A moment bootstrap for the attractive Hubbard model on the square lattice at n = 1

Spin-½ electrons move on an infinite two-dimensional lattice. The bond vectors, in the lattice basis, are (1,0), (0,1). Each site has four bonds.

  H = −Σ_bonds t T_ij + Σ_sites (U/2) q_i²,

with T_ij = Σ_σ (c†_iσ c_jσ + h.c.) and q_i = n_i − 1. Here t = 1 and U = −2. There is n = 1 electron per site, and e is the ground-state energy per site. Which families of operators raise the lower bound on e most?

Bounds on e are rounded outwards (lower ones down, upper ones up). Gaps and percentages come from the rounded bounds.

For any operators O_a, the matrix ⟨O_a† O_b⟩ is positive semidefinite. The expectation values (moments) of a ground state averaged over the symmetries of H, particle–hole included, obey this. So the least energy of all symmetric moments that do, and that have the given density, is a lower bound, which a sum of squares certifies. Sites are named by position, so 10 is the site at (1,0). The equation of motion
  [c↑(11), H] = −[c↑(01) + c↑(10) + c↑(12) + c↑(21)] − 2(n↓(11) − ½) c↑(11)
suggests which O to try.

Positive density matrices on single bonds, kept throughout, give e ≥ −4.5312. At that optimum the amplitudes g = ⟨c†_i↑ c_j↑⟩ around a site have Σg² = 4 × 0.49614² ≈ 0.985, above Pauli's limit ⟨n↑⟩(1 − ⟨n↑⟩) = 0.500 × 0.500 ≈ 0.250. Operators are taken from windows: those of radius 0 to 2, counted in bonds, around the sites 00 01 02 10 11 hold 5, 14 and 27 sites. Taking as O every c_i and c†_i in the largest window gives −2.6593. That optimum has Σg² = 4 × 0.2134² ≈ 0.182. The site is empty, spin up, spin down or doubly occupied with probabilities 0.476, 0.024, 0.024 and 0.476, for which Cauchy–Schwarz allows 0.024(√0.476 + √0.476)² ≈ 0.046, so no state has these moments. Adding b_iσ = (2n_i,−σ − 1)c_iσ gives −2.3052. With windows of radius 0, 1 and 2 this bound is −2.6726, −2.3611 and −2.3052.

Upper bounds come from trial states. Uncorrelated sites, filled at random so as to minimize just the on-site terms, have energy −1. A BCS state (on-site pair amplitudes up to 0.19) gives e ≤ −2.1387. Separate strips holding 7/8 of the bonds, in matrix-product states of bond dimension 50, give e ≤ −2.0104. A gap is the distance from a lower bound to −2.1387, relative to the energy −1 + 2.1387 = 1.1387 gained over the uncorrelated sites.

Each round now tries every remaining family and keeps the best. One-site operators fill the window of radius 2, and the others that of radius 1, which has 19 bonds. Here a pair i, j is a bond; a triple i, j, k is any three connected sites; l is two bonds from i; S is the spin. Adjoints and all spin components are included. The 4-site ρ is the density matrix of the sites 00 01 10 11. Trials above a size limit were skipped. Each entry is the rise of the rounded lower bound, in percent of the distance 0.1665 from −2.3052 to the upper bound, and 0 stands for anything under 0.05.
family | new moments at first | round 1 | round 2 | round 3 | round 4
{n_i, n_i², S_i, c†_i c_j} | 139 | 0 | 0 | 0.1 | 0
{c_i c_i, c_i c_j} | 53 | 0 | 0 | 0 | 0
q_i c_j | 67 | 4.1 | 4.9 | 0.9 | 0.5
S_i c_j | 92 | 4.7 | 5.2 | 2.5 | kept
c†_i c_j c_j | 67 | 1.5 | 1.5 | 0.5 | 0.3
S_i S_j | 51 | 0 | 0 | 0 | 0
q_i q_j | 20 | 0 | 0 | 0 | 0
S_i b_j | 92 | 4.0 | 8.5 | kept | kept
q_i q_j c_k | 518 | 0 | 0 | not tried | not tried
q_i c_l | 145 | 4.3 | 2.0 | 2.2 | 2.3
S_i c_l | 221 | 5.2 | kept | kept | kept
S_i S_l | 113 | 0 | 0 | 0 | 0
4-site ρ | 96 | 0 | 0 | 0.1 | 0.1
Once S_i c_l is in, the gain from S_i b_j grows from 4.0% to 8.5%. Most of what q_i c_j offered in round 2 is also supplied by S_i b_j.

In the ladder each row adds to those above it. The last columns are some uncertified means at one optimum. Sums and limits use their unrounded values.
added | moments | largest matrix | seconds for this solve alone | lower bound | gap | q_i² | T_ij | S_i·S_j | Σg² | its Cauchy–Schwarz limit
bonds only | 7 | 4 | <0.1 | −4.5312 | 210% | 0.562 | 1.985 | −0.328 | 0.985 | 0.246
c_i | 15 | 27 | <0.1 | −2.6593 | 46% | 0.952 | 0.854 | −0.036 | 0.182 | 0.046
b_i | 32 | 54 | <0.1 | −2.3052 | 15% | 0.683 | 0.811 | −0.117 | 0.165 | 0.217
S_i c_l | 253 | 110 | 0.3 | −2.2965 | 14% | 0.673 | 0.812 | −0.120 | 0.165 | 0.220
S_i b_j | 470 | 148 | 1 | −2.2823 | 13% | 0.652 | 0.815 | −0.051 | 0.166 | 0.227
S_i c_j | 739 | 186 | 2 | −2.2782 | 12% | 0.645 | 0.816 | −0.047 | 0.167 | 0.229
q_i c_l | 1142 | 242 | 5 | −2.2744 | 12% | 0.638 | 0.818 | −0.049 | 0.167 | 0.231
A spin with four neighbours has Σ_j S_i·S_j ≥ −1.5. In the row 'c_i', a site holds a spin with probability 0.048, which allows −0.072, yet the sum is −0.143. The later rows respect this to 0.01.

From the bound −2.2744 after round 4, leaving out c_i costs 0.6862; b_i costs 0.0925; S_i b_j costs 0.0100; S_i c_l costs 0.0091; S_i c_j costs 0.0043; q_i c_l costs 0.0038.

The gap 0.1357 of the best bound splits among the terms of H by the difference of their uncertified means:
term | coefficient per site | mean in the bound | in the best trial state | part of the gap
q_i² | −1 | 0.6383 | 0.5711 | 0.0672
T_ij | −2 | 0.8180 | 0.7838 | 0.0684
These approximate parts add up to 0.1356.

Result: −2.2744 ≤ e ≤ −2.1387, a gap of 12%.